A waveguide of width 4 with two bulges

x | 0 | 2 | 4 | 7 | 13 | 15 | 21 | 23 | 27 | 29
ceiling | 4 | 1 | 1 | 4 | 0 | 2 | 2 | 6 | 7 | 4
floor | 0 | −1 | −2 | −1 | −2 | −2 | −1 | 0 | −1 | 0

Two hard walls run straight between these heights, and level beyond them. Bound the eigenvalues λₙ of −∇² below the continuum.

Bounds are rounded outwards (lower ones down, upper ones up), and all levels with the potential V are rounded down. Gaps and percentages come from the printed numbers.

The continuum's edge is π²/16 = 0.6168503. A cross-section of width w costs at least V = π²/w², so the lowest level of −f″ + Vf is a lower bound. Trial states f(x) times the local transverse ground state instead see W = V + (π²(a² + ab + b²)/3 + (a − b)²/4)/w², where a and b are the floor's and ceiling's slopes. So every level of −f″ + Wf is an upper bound (Born–Huang).

x | w | a, b | Ww²
0 to 2 | 4 to 2 | −1/2, −3/2 | 25π²/12 + 1/4 = 20.81
2 to 4 | 2 to 3 | −1/2, 0 | 13π²/12 + 1/16 = 10.75
4 to 7 | 3 to 5 | 1/3, 1 | 40π²/27 + 1/9 = 14.73
7 to 13 | 5 to 2 | −1/6, −2/3 | 43π²/36 + 1/16 = 11.85
13 to 15 | 2 to 4 | 0, 1 | 4π²/3 + 1/4 = 13.41
15 to 21 | 4 to 3 | 1/6, 0 | 109π²/108 + 1/144 = 9.968
21 to 23 | 3 to 6 | 1/2, 2 | 11π²/4 + 9/16 = 27.70
23 to 27 | 6 to 8 | −1/4, 1/4 | 49π²/48 + 1/16 = 10.14
27 to 29 | 8 to 4 | 1/2, −3/2 | 19π²/12 + 1 = 16.63

At the energy edge − κ², the solution that decays on the left starts with f′/f = κ. By Sturm, a level lies lower exactly if f has a node or ends with f′/f < −κ. In unit steps, integrate with each step's least V at κ = 0.58, and with its largest W at κ = 0.42. The integration carries unrounded values.

to x | w there | least V | f′/f | largest W | f′/f
1 | 3 | 0.617 | 0.580 | 2.312 | 1.277
2 | 2 | 1.097 | 0.841 | 5.203 | 2.168
3 | 5/2 | 1.579 | 1.105 | 2.689 | 1.527
4 | 3 | 1.097 | 0.934 | 1.721 | 1.167
5 | 11/3 | 0.734 | 0.733 | 1.637 | 1.102
6 | 13/3 | 0.526 | 0.572 | 1.096 | 0.860
7 | 5 | 0.395 | 0.440 | 0.785 | 0.660
8 | 9/2 | 0.395 | 0.386 | 0.585 | 0.490
9 | 4 | 0.487 | 0.426 | 0.741 | 0.528
10 | 7/2 | 0.617 | 0.527 | 0.967 | 0.674
11 | 3 | 0.806 | 0.673 | 1.317 | 0.890
12 | 5/2 | 1.097 | 0.861 | 1.896 | 1.174
13 | 2 | 1.579 | 1.108 | 2.963 | 1.568
14 | 3 | 1.097 | 0.934 | 3.352 | 1.702
15 | 4 | 0.617 | 0.672 | 1.490 | 1.092
16 | 23/6 | 0.617 | 0.607 | 0.678 | 0.652
17 | 11/3 | 0.672 | 0.620 | 0.741 | 0.581
18 | 7/2 | 0.734 | 0.659 | 0.814 | 0.602
19 | 10/3 | 0.806 | 0.709 | 0.897 | 0.656
20 | 19/6 | 0.888 | 0.764 | 0.994 | 0.723
21 | 3 | 0.984 | 0.824 | 1.108 | 0.798
22 | 9/2 | 0.487 | 0.575 | 3.078 | 1.582
23 | 6 | 0.274 | 0.361 | 1.368 | 1.034
24 | 13/2 | 0.234 | 0.229 | 0.282 | 0.414
25 | 7 | 0.201 | 0.120 | 0.240 | 0.138
26 | 15/2 | 0.175 | 0.010 | 0.207 | −0.101
27 | 8 | 0.154 | −0.121 | 0.180 | −0.434
28 | 6 | 0.154 | −0.289 | 0.462 | −0.726
29 | 4 | 0.274 | −0.416 | 1.039 | −0.573

The first ends above −0.58 with no node, so no level is below 0.2804. The second ends below −0.42, so λ₁ ≤ 0.4405. These and finer steps give these levels, where with V only the first is a bound:

step | levels with V | with W
1 | 0.2888, 0.5626, 0.6043 | 0.4380
1/4 | 0.3104, 0.5996 | 0.3947
1/32 | 0.3179, 0.60971 | 0.3846

Cutting off a lead 1.5 widths down with a Robin wall of coefficient κ leaves a tail that costs at least its threshold minus κ². So λₙ is at least the smaller of that and the cut region's n-th level, which finite elements bound by Lehmann–Goerisch. The same functions, with tails that decay at the rate κ, give upper bounds. Binding is the edge minus the upper bound.

n | κ | lower | upper | binding/edge | gap/binding
1 | 0.5019 | 0.364802 | 0.364804 | 40.9% | 0.00079%

Neumann cuts at x = 0 and 29 leave level 2 at or above 0.7074, so exactly one level lies below the edge. Of the binding energy of λ₁, in steps of 1/32, V gives 119%, and W gives 92%. The stepped V also has one spurious level.